Two electrons in a prolate quantum dot

Two electrons in a trap with frequencies 3, 3 and 1 have the relative Hamiltonian H = p² + ¼[9(x² + y²) + z²] + λ/r on ℝ³, in oscillator units, with λ = 4. E₁ ≤ E₂ ≤ … are its triplet levels that are even in z, with angular momentum 1 about that axis.

Bounds, including ρ, are rounded outwards (lower ones down, upper ones up). Gaps come from the printed numbers.

At λ = 0, the levels (i + ½) + 3(j + 1), with i even and j = 1, 3, …, begin with 6.5 at (0, 1), 8.5 at (2, 1), 10.5 at (4, 1), 12.5 at (0, 3), 12.5 at (6, 1) and 14.5 at (2, 3). The tangent 4/r ≥ 6/2.08 − 2r²/2.08³ takes 0.8890 off each squared trap frequency, leaving modes 0.3332 and 2.8480. So E₁ ≥ 8.747 from 2.8846 + 0.5 × 0.3332 + 2 × 2.8480 and E₂ ≥ 9.413 from 2.8846 + 2.5 × 0.3332 + 2 × 2.8480.

Trial functions are rᵏ Y(l, m = 1) exp(−0.425r²), with θ the angle from the z axis and |l| ≤ k ≤ D. H sends rᵏ to [l(l + 1) − k(k + 1)]rᵏ⁻² + λrᵏ⁻¹ + (1.7k + 2.55)rᵏ + (1.5275 − 2 cos²θ)rᵏ⁺², and between l = 1, 3 and 5, cos²θ has diagonal 1/5, 7/15, 19/39 and couplings √(8/175) and √(40/693).

Levels rise with λ, and if Eₙ₊₁ ≥ ρ, a state with mean η < ρ and variance σ² proves Eₙ ≥ η − σ²/(ρ − η). So start from E₆ ≥ 14.5, and raise λ while the Ritz value of E₅ (D = 28) stays under that.
λ | Ritz values just below η | η − σ²/(ρ − η) | from here on
3 | 8.65, 10.03, 11.75, 13.60 | 14.4324 − (2.3×10⁻⁶)/(14.5 − 14.4324) | E₅ ≥ 14.432
4 | 9.26, 10.54, 12.17 | 13.9630 − (6.4×10⁻⁵)/(14.432 − 13.9630) | E₄ ≥ 13.962

At λ = 4, take ρ = 13.962. On the lowest three Ritz vectors, each negative eigenvalue μ of H − ρ against (H − ρ)² gives one of Lehmann's lower bounds ρ + 1/μ, from E₃ down. E₁'s gap is relative to its Coulomb shift 2.76.
D | functions | E₃ | E₂ | E₁ | σ² for E₁ | gap | time
4 | 6 | [10.15, 15.08] | [8.67, 12.12] | ≤ 9.549 | 0.98 | – | 9 ms
6 | 12 | [10.86, 13.70] | [9.29, 11.08] | [−12.05, 9.35] | 0.54 | 775% | 10 ms
8 | 20 | [11.00, 12.84] | [9.37, 10.72] | [8.32, 9.28] | 0.21 | 35% | 10 ms
12 | 42 | [11.69, 12.25] | [10.489, 10.554] | [9.2538, 9.2569] | 0.011 | 0.11% | 20 ms
16 | 72 | [12.121, 12.174] | [10.5427, 10.5447] | [9.256221, 9.256283] | 0.00028 | 0.0022% | 40 ms
24 | 156 | [12.168836, 12.168898] | [10.54441790, 10.54441879] | [9.256271344, 9.256271360] | 6.7×10⁻⁸ | 5.8×10⁻⁷% | 90 ms
For E₁ alone, ρ = 9.413 would have served too. E₁'s trial state has weights 0.5787, 0.3217, 0.0823, 0.0148, 0.0022, 0.0003 in l = 1, 3, 5, 7, 9, 11, and under 0.0001 in each other l.